Where Temple's bound loses for ¹A′ and ³A′ in LiH₂³⁺ (triangle with sides R and 3R/2 at 90°, R = 1.25 bohr)

Two electrons move in the continuum around fixed nuclei: H(1) is a distance R from Li and H(2) is 3R/2 from it, at an angle of 90°, where R = 1.25. In atomic units Ĥ = h₁ + h₂ + 1/r₁₂, with h = −∇²/2 − 1/r_H(1) − 3/r_Li − 1/r_H(2). Energies omit the nuclear repulsion, 3/1.25 + 3/1.875 + 1/2.253 ≈ 4.444. The point group is Cs, with H(1) at (1.07, 0, 0), Li at (−0.10, −0.44, 0) and H(2) at (−0.76, 1.32, 0). In each of the sectors ¹A′ (totally symmetric) and ³A′, the levels are E₀ ≤ E₁ ≤ …, with each multiplet counted once. How is a trial function's residual spread over kinetic energy, and what does weighting it gain?

Bounds are rounded outwards (lower ones and ρ down, upper ones up), and gaps and percentages come from the printed numbers. Gaps, w and w·m are rounded up, and shares of ‖r‖² down.

Certified lower bounds on the levels of h include −5.849 (1a′), −2.757 (2a′), −2.542 (3a′) and −1.986 (4a′). Their sums bound the levels of Ĥ, as the repulsion is positive. Bazley's projection, 1/r₁₂ ≥ (Q r₁₂ Q)⁻¹ with Q spanned by the pairs of 45 orbitals, restores part of it:

sector | some low configurations without repulsion | Bazley's E₀ ≥ | Bazley's E₁ ≥
¹A′ | (1a′)² −11.698, 1a′ 2a′ −8.606, 1a′ 3a′ −8.391 | −10.098 | −7.786
³A′ | 1a′ 2a′ −8.606, 1a′ 3a′ −8.391, 1a′ 4a′ −7.835 | −7.908 | −7.730

For a normalized ψ of K symmetrized correlated Gaussians, λ = ⟨Ĥ⟩ is an upper bound and r = (Ĥ − λ)ψ is the residual. If λ < ρ ≤ E₁, then (Ĥ − E₀)(Ĥ − ρ) ≥ 0, which gives Temple's E₀ ≥ λ − ‖r‖²/(ρ − λ). Even with half its kinetic energy, h is certified to stay above −11. So with T the electrons' kinetic energy and any s > 0, Ĥ + c ≥ (T + s)/2 for c = 22 + s/2. Dividing the product by Ĥ + c discounts the residual's short wavelengths, and gives the weighted bound E₀ ≥ λ − μ(ρ + c)/(ρ − λ) for a certified μ ≥ 2⟨r|(T + s)⁻¹|r⟩. Both norms are rounded up far enough to cover the rounding of λ.

Both norms come from m(t) = ⟨r|exp(−tT)|r⟩, in which kinetic energies above about 1/t are damped: ‖r‖² = m(0), and μ must be at least 2∫exp(−st)m(t)dt over t > 0. That integrand is convex, so trapezoids overestimate it, and any μ ≥ Σ w·m will do. The weight w is exp(−st) times the lengths of the intervals beside t, with 2/s for the unbounded one. Each sector's first table has m for several bases, and that sum for the largest, all rounded up. Its second compares some smaller bases' gaps with their error, estimated by the height δ of their λ above the best one.

¹A′ has ρ = −7.786, s = 5 and c = 24.5:

t | m, K = 16 | m, K = 64 | m, K = 256 | w | w·m
0 | 6.32 | 1.17 | 0.305 | 2.00×10⁻⁷ | 6.10×10⁻⁸
2×10⁻⁷ | not computed | not computed | 0.0376 | 1.00×10⁻⁶ | 3.76×10⁻⁸
1×10⁻⁶ | not computed | not computed | 0.00672 | 4.80×10⁻⁶ | 3.23×10⁻⁸
5×10⁻⁶ | not computed | 0.156 | 0.00178 | 1.90×10⁻⁵ | 3.39×10⁻⁸
2×10⁻⁵ | not computed | 0.0709 | 0.000702 | 9.50×10⁻⁵ | 6.67×10⁻⁸
0.0001 | 1.04 | 0.0228 | 0.000253 | 0.000480 | 1.22×10⁻⁷
0.0005 | 0.401 | 0.00663 | 8.93×10⁻⁵ | 0.00190 | 1.70×10⁻⁷
0.002 | 0.159 | 0.00216 | 3.13×10⁻⁵ | 0.00941 | 2.95×10⁻⁷
0.01 | 0.0361 | 0.000559 | 7.16×10⁻⁶ | 0.0457 | 3.28×10⁻⁷
0.05 | 0.00746 | 0.000114 | 1.15×10⁻⁶ | 0.148 | 1.71×10⁻⁷
0.2 | 0.00126 | 1.90×10⁻⁵ | 1.68×10⁻⁷ | 0.203 | 3.42×10⁻⁸

The sum is at most 1.36×10⁻⁶. With μ = 1.36×10⁻⁶ and λ = −9.9866225 the gap is 1.36×10⁻⁶·16.714/2.2006225 ≤ 0.0000104, against Temple's 0.305/2.2006225 ≤ 0.139. So E₀ ∈ [−9.9866329, −9.9866225].

K | λ | δ | ‖r‖² | μ | Temple gap/δ | weighted gap/δ
4 | −9.928 | 0.0586 | 22.9 | 0.119 | 182 | 16
8 | −9.973 | 0.0136 | 13.1 | 0.0289 | 440 | 16
16 | −9.9838 | 0.00282 | 6.32 | 0.00640 | 1020 | 17
32 | −9.98622 | 0.000403 | 3.53 | 0.000972 | 3981 | 18
64 | −9.986580 | 4.25×10⁻⁵ | 1.17 | 0.000106 | 12510 | 19

³A′ has ρ = −7.73, s = 5 and c = 24.5:

t | m, K = 16 | m, K = 64 | m, K = 256 | w | w·m
0 | 8.84 | 2.38 | 0.412 | 1.00×10⁻⁶ | 4.12×10⁻⁷
1×10⁻⁶ | not computed | not computed | 0.0575 | 5.00×10⁻⁶ | 2.88×10⁻⁷
5×10⁻⁶ | not computed | not computed | 0.0196 | 1.90×10⁻⁵ | 3.73×10⁻⁷
2×10⁻⁵ | not computed | 0.539 | 0.00679 | 9.50×10⁻⁵ | 6.46×10⁻⁷
0.0001 | 3.69 | 0.199 | 0.00215 | 0.000480 | 1.04×10⁻⁶
0.0005 | 1.52 | 0.0580 | 0.000620 | 0.00190 | 1.18×10⁻⁶
0.002 | 0.631 | 0.0187 | 0.000227 | 0.00941 | 2.14×10⁻⁶
0.01 | 0.185 | 0.00469 | 6.96×10⁻⁵ | 0.0457 | 3.19×10⁻⁶
0.05 | 0.0377 | 0.00101 | 1.53×10⁻⁵ | 0.148 | 2.27×10⁻⁶
0.2 | 0.00631 | 0.000189 | 2.49×10⁻⁶ | 0.203 | 5.06×10⁻⁷

The sum is at most 1.21×10⁻⁵. With μ = 1.21×10⁻⁵ and λ = −7.89795 the gap is 1.21×10⁻⁵·16.77/0.16795 ≤ 0.00121, against Temple's 0.412/0.16795 ≤ 2.46. So E₀ ∈ [−7.89916, −7.89795].

K | λ | δ | ‖r‖² | μ | Temple gap/δ | weighted gap/δ
4 | −7.734 | 0.164 | 18.4 | 0.149 | 28049 | 3809
8 | −7.828 | 0.0700 | 13.5 | 0.0725 | 1968 | 177
16 | −7.882 | 0.0160 | 8.84 | 0.0268 | 3635 | 185

At most 2.72 m(t) of ‖r‖² can lie at kinetic energies T < 1/t, so the rest lies higher. That share is shown for the largest basis, using a lower bound on its ‖r‖². The table also gives the factors by which the error and the two norms fall as K grows, and the enclosure's width relative to the ionization energy (the ion's ground energy, from a separate trial function, less this level's upper bound: −5.847 + 9.986 = 4.139 for ¹A′, −5.847 + 7.897 = 2.050 for ³A′).

sector | share of ‖r‖² | K | δ falls by | μ by | ‖r‖² by | width | seconds for the largest basis
¹A′ | 1 − 2.72·0.00672/0.304 ≥ 93% at T > 1000000 | 16 → 64 | 66 | 60 | 5.4 | 0.00025% | 55
³A′ | 1 − 2.72·0.0196/0.411 ≥ 87% at T > 200000 | 4 → 16 | 10 | 5.6 | 2.1 | 0.059% | 55